A particle in a polyiamond of 44 triangles

·· ·· ▼A ▲B ▼C ▲D ·· ·· ·· ·· ··
·· ▼E ▲F ▼G ▲H ▼I ▲J ·· ·· ·· ··
·· ▲K ▼L ▲M ▼N ▲O ▼P ▲Q ·· ·· ··
▲R ▼S ▲T ▼U ▲V ▼W ▲X ▼Y ▲Z ▼a ▲b
▼c ▲d ▼e ▲f ▼g ▲h ▼i ▲j ▼k ▲l ▼m
·· ·· ·· ▼n ·· ▼o ▲p ▼q ▲r ·· ··

These equilateral triangles of side 1 are joined along their common edges. Bound the lowest eigenvalue λ₁ of the continuum −∇² with hard walls. Which corners limit the accuracy?

Bounds are rounded outwards (lower ones down, upper ones up), and the tabulated levels μ are rounded down. Gaps come from the printed bounds.

The area is 11√3, so Faber–Krahn gives λ₁ ≥ 0.9535. Along the three lattice directions, chord lengths ℓ are at most (6, 5, 5) in U; (6, 6, 4) in W; (6, 5, 4) in N, V and g. Each chord costs at least π²/ℓ², |∇ψ|² is 2/3 of the three squared derivatives' sum, and no triangle, listed or not, has a smaller Σ1/ℓ² than the first, so λ₁ ≥ (2π²/3)(1/36 + 1/25 + 1/25) ≥ 0.7091.

Crouzeix–Raviart functions are linear on each triangle and match only at edge midpoints. Their lowest level μ obeys μu = 16u − 4s, where s sums u over the other edges of an edge's two triangles. By Collatz–Wielandt, the largest s/u for any positive u on the 55 inner edges bounds μ from below:

edge | u | s | s/u ≤
AB | 14 | 16 + 34 = 50 | 3.572
BC | 16 | 14 + 34 + 11 = 59 | 3.688
BG | 34 | 14 + 16 + 43 + 53 = 126 | 3.706
CD | 11 | 16 + 24 = 40 | 3.637
DI | 24 | 11 + 48 + 30 = 89 | 3.709
EF | 25 | 43 + 47 = 90 | 3.600
FG | 43 | 34 + 25 + 47 + 53 = 159 | 3.698
FL | 47 | 25 + 43 + 39 + 68 = 175 | 3.724
GH | 53 | 34 + 43 + 48 + 72 = 197 | 3.717
HI | 48 | 24 + 53 + 72 + 30 = 179 | 3.730
HN | 72 | 53 + 48 + 83 + 84 = 268 | 3.723
IJ | 30 | 24 + 48 + 37 = 109 | 3.634
JP | 37 | 30 + 67 + 39 = 136 | 3.676
KL | 39 | 47 + 30 + 68 = 145 | 3.718
KS | 30 | 39 + 24 + 49 = 112 | 3.734
LM | 68 | 47 + 39 + 83 + 85 = 254 | 3.736
MN | 83 | 72 + 68 + 85 + 84 = 309 | 3.723
MU | 85 | 68 + 83 + 75 + 91 = 317 | 3.730
NO | 84 | 72 + 83 + 67 + 89 = 311 | 3.703
OP | 67 | 37 + 84 + 89 + 39 = 249 | 3.717
OW | 89 | 84 + 67 + 94 + 87 = 332 | 3.731
PQ | 39 | 37 + 67 + 41 = 145 | 3.718
QY | 41 | 39 + 67 + 45 = 151 | 3.683
RS | 24 | 30 + 10 + 49 = 89 | 3.709
Rc | 10 | 24 + 11 = 35 | 3.500
ST | 49 | 30 + 24 + 75 + 54 = 183 | 3.735
TU | 75 | 85 + 49 + 54 + 91 = 279 | 3.720
Te | 54 | 49 + 75 + 30 + 47 = 201 | 3.723
UV | 91 | 85 + 75 + 94 + 84 = 338 | 3.715
VW | 94 | 89 + 91 + 84 + 87 = 351 | 3.735
Vg | 84 | 91 + 94 + 61 + 67 = 313 | 3.727
WX | 87 | 89 + 94 + 67 + 74 = 324 | 3.725
XY | 67 | 41 + 87 + 74 + 45 = 247 | 3.687
Xi | 74 | 87 + 67 + 64 + 58 = 276 | 3.730
YZ | 45 | 41 + 67 + 24 + 36 = 168 | 3.734
Za | 24 | 45 + 36 + 8 = 89 | 3.709
Zk | 36 | 45 + 24 + 41 + 23 = 133 | 3.695
ab | 8 | 24 + 5 = 29 | 3.625
bm | 5 | 8 + 8 = 16 | 3.200
cd | 11 | 10 + 30 = 40 | 3.637
de | 30 | 54 + 11 + 47 = 112 | 3.734
ef | 47 | 54 + 30 + 61 + 29 = 174 | 3.703
fg | 61 | 84 + 47 + 29 + 67 = 227 | 3.722
fn | 29 | 47 + 61 = 108 | 3.725
gh | 67 | 84 + 61 + 64 + 40 = 249 | 3.717
hi | 64 | 74 + 67 + 40 + 58 = 239 | 3.735
ho | 40 | 67 + 64 + 16 = 147 | 3.675
ij | 58 | 74 + 64 + 41 + 36 = 215 | 3.707
jk | 41 | 36 + 58 + 36 + 23 = 153 | 3.732
jq | 36 | 58 + 41 + 18 + 15 = 132 | 3.667
kl | 23 | 36 + 41 + 8 = 85 | 3.696
lm | 8 | 5 + 23 = 28 | 3.500
op | 16 | 40 + 18 = 58 | 3.625
pq | 18 | 36 + 16 + 15 = 67 | 3.723
qr | 15 | 36 + 18 = 54 | 3.600

So μ ≥ 16 − 4×127/34 = 18/17, from LM. Liu's bound 1/λ₁ ≤ 1/μ + (0.1893h)² allows for what such functions miss on triangles of side h. With h = 1 it gives λ₁ ≥ 1.020. From above, take a continuous piecewise linear ψ with these values on the lattice with h = 1/2, where dots lie on the wall:

         ·   ·   ·   ·   ·
           ·   1   3   3   ·
     ·   ·   ·   5   6   5   ·
       ·   3   7  10  10   6   ·
         ·   8  13  15  13   8   ·
       ·   8  14  18  18  14   8   ·
     ·   6  13  18  20  19  14   8   ·   ·   ·
   ·   5  10  15  19  19  17  13   7   3   1   ·
 ·   2   6  11  14  16  16  14  10   6   3   1   ·
   ·   3   5   8   9  11  11  10   6   3   1   ·
     ·   ·   ·   3   ·   6   7   5   ·   ·   ·
               ·   ·   ·   3   3   1   ·
                 ·       ·   ·   ·   ·   ·

With Σψ² = 7313 and Σψψ′ = 20136 over neighbouring pairs, λ₁ ≤ 32(21939 − 20136)/(21939 + 20136) ≤ 1.372. On finer meshes, the same two methods give:

h | edges | μ | lower | upper | gap/upper | time
1/2 | 242 | 1.2228 | 1.209 | 1.359 | 11% | 20 ms
1/4 | 1012 | 1.258 | 1.254 | 1.309 | 4.2% | 30 ms
1/8 | 4136 | 1.271 | 1.270 | 1.292 | 1.7% | 80 ms
1/16 | 16720 | 1.2772 | 1.2769 | 1.2850 | 0.63% | 1.1 s (also bounding λ₂ to λ₅)

The finest mesh also proves λ₂ ≥ ρ = 2.61. For a normalized trial state u of energy Λ < ρ and a field σ with div σ = −Λu, let η² = ∫|σ − ∇u|². Lehmann–Goerisch gives 1/λ₁ ≤ 1/Λ + ρη²/(Λ²(ρ − Λ)).

degree | triangles | η² | lower | upper Λ | gap/upper | time
2 | 176 | 0.015 | 1.262 | 1.292 | 2.3% | 10 ms
4 | 176 | 0.0037 | 1.2760 | 1.2833 | 0.57% | 30 ms
2 | 312, graded | 0.0020 | 1.2788 | 1.2828 | 0.31% | 20 ms
4 | 448, graded | 1.74×10⁻⁵ | 1.280949 | 1.280984 | 0.0027% | 70 ms

At a corner of angle θ, ψ grows as r to the power 180°/θ. With degree 4 and no grading, the small triangles that touch singular corners hold these shares of η²:

corner shared by | angle | exponent | share
fghno | 300° | 3/5 | 53.1%
ABEFG | 300° | 3/5 | 17.6%
jklqr | 300° | 3/5 | 15.6%
EFKL | 240° | 3/4 | 4.9%
QYZa | 240° | 3/4 | 4.5%
defn | 240° | 3/4 | 3.9%
the other seven together | – | – | 0.1%

The rest of the mesh holds 0.3%.